Ground-state bootstrap of coupled anharmonic modes

On the whole of ℝ², with ħ = 1, H = ½(p_x² + p_y²) + V and
  V = 0.5x² − y² + y⁴ − xy + 0.5xy².
Bound the ground energy E₀ on both sides.

Bounds, including derived ones, are rounded outwards (lower ones down, upper ones up). Widths, growth factors and percentages come from the printed numbers.

The partial derivatives of V are
  V_x = 0.5y² + x − y
  V_y = 4y³ + xy − x − 2y
Stationarity, ⟨[H, O]⟩ = 0, gives
  O = xp_x: ⟨p_x²⟩ = 0.5⟨xy²⟩ + ⟨x²⟩ − ⟨xy⟩
  O = yp_y: ⟨p_y²⟩ = 4⟨y⁴⟩ + ⟨xy²⟩ − ⟨xy⟩ − 2⟨y²⟩
  O = p_x: 0.5⟨y²⟩ + ⟨x⟩ − ⟨y⟩ = 0
  O = p_y: 4⟨y³⟩ + ⟨xy⟩ − ⟨x⟩ − 2⟨y⟩ = 0
So E₀ = ⟨ε⟩, with ε = 3y⁴ + 1.25xy² + x² − 2xy − 2y².

Every state has ⟨O†O⟩ ≥ 0, and the ground state also has ⟨O†[H, O]⟩ ≥ 0, as O cannot lower its energy. For O = ∂_x + W, with a polynomial W, these are ⟨P⟩ ≥ 0 and ⟨N⟩ ≥ 0, where
  P = xV_x + W² − W_x, N = ½V_xx − 2WV_x + 0.5|∇W|², and likewise in the other variables.

From below:
  O = ∂_x + 0.1 + 0.7x − 0.5y + 0.3y²: P₁ = 0.09y⁴ + 0.92xy² − 0.3y³ + 1.49x² − 1.7xy + 0.31y² + 0.14x − 0.1y − 0.69
  O = ∂_y + 0.2 − 0.6x + 0.9y − 0.4y²: P₂ = 4.16y⁴ + 1.48xy² − 0.72y³ + 0.36x² − 2.08xy − 1.35y² − 0.24x + 1.16y − 0.86
  ε − 0.5P₁ − 0.5P₂ = 0.875y⁴ + 0.05xy² + 0.51y³ + 0.075x² − 0.11xy − 1.48y² + 0.05x − 0.53y + 0.775
This equals −0.04 + vᵀGv, where the positive pivots of G's Gaussian elimination show that it is a sum of squares:
  v = (y², x, y, 1), G = [0.875, 0.025, 0.255, −0.81; 0.025, 0.075, −0.055, 0.025; 0.255, −0.055, 0.14, −0.265; −0.81, 0.025, −0.265, 0.815], pivots ≈ 0.88, 0.074, 0.013, 0.024
Hence E₀ ≥ −0.04.

Give weight 1 to y and weight 2 to x and each momentum. Both conditions, for all O up to a total weight, and stationarity, for products of two such O, form a semidefinite program in the moments. Its least and greatest ⟨H⟩ bound E₀, and its duals are checked exactly. The width between the bounds is relative to the zero-point energy, E₀ − min V ≈ 1.82.

constraints | free moments | lower | upper | width | seconds
⟨V⟩ with position moments only | 8 | −1.2147 | none | — | 0.007
weight 2, without ⟨O†[H, O]⟩ ≥ 0 | 6 | 0.05 | none | — | 0.01
weight 2 (6 operators) | 7 | 0.05 | 0.95 | 0.49 | 0.02
weight 3 (10 operators) | 15 | 0.567 | 0.77 | 0.11 | 0.03
weight 4 (20 operators) | 24 | 0.60275 | 0.6086 | 0.0032 | 0.1
weight 5 (30 operators) | 42 | 0.603199 | 0.603257 | 3.2×10⁻⁵ | 0.3
weight 6 (50 operators) | 55 | 0.60321399 | 0.60321403 | 2.2×10⁻⁸ | 2

Trial states give E₀ ≤ 0.76 (Hartree product) and E₀ ≤ 0.60321401 (44 oscillator states a variable). The bootstrap's upper bound passes the first at weight 4.

With constraints left out at weight 4, each bound's distance from the opposite end of the best interval, [0.60321399, 0.60321401], grows by the factor in brackets:

restriction | lower | upper
momenta appear in no product | 0.559 (×95) | 0.92 (×59)
no product of two momenta | 0.6004 (×6.1) | 0.637 (×6.3)
⟨O†[H, O]⟩ ≥ 0 only to weight 3, stationarity kept | 0.584 (×41) | 0.77 (×31)
⟨O†O⟩ only to weight 3 | 0.5983 (×11) | 0.670 (×12)
no O of weight 4 acts on y | 0.571 (×69) | 0.76 (×29)

The same constraints bound other means. The further columns are uncertified.

mean of | certified at weight 4 | a loose optimum at weight 2, without ⟨O†[H, O]⟩ ≥ 0 | Hartree product state
x | [−0.884, −0.842] | −0.66 | −0.94
y | [−0.536, −0.501] | −0.16 | −0.61
x² | [1.530, 1.588] | 1.74 | 1.38
y² | [0.680, 0.698] | 0.99 | 0.67
xy | [0.720, 0.756] | 0.91 | 0.57
x⁴ | [5.93, 6.25] | not fixed | 4.16
p_x² | [0.4093, 0.4116] | 0.38 | 0.50

The covariance of x and y is in [0.246, 0.335], so they are correlated. A Gaussian with variances 0.5 and 0.21, centred at (−1.1, −0.72), gives E₀ ≤ 0.834, above the best upper bound by 13% of the zero-point energy. The harmonic approximation min V + ½Σω, with min V ≈ −1.215 and ω ≈ 0.78, 3.58, gives 0.965, which is provably too high.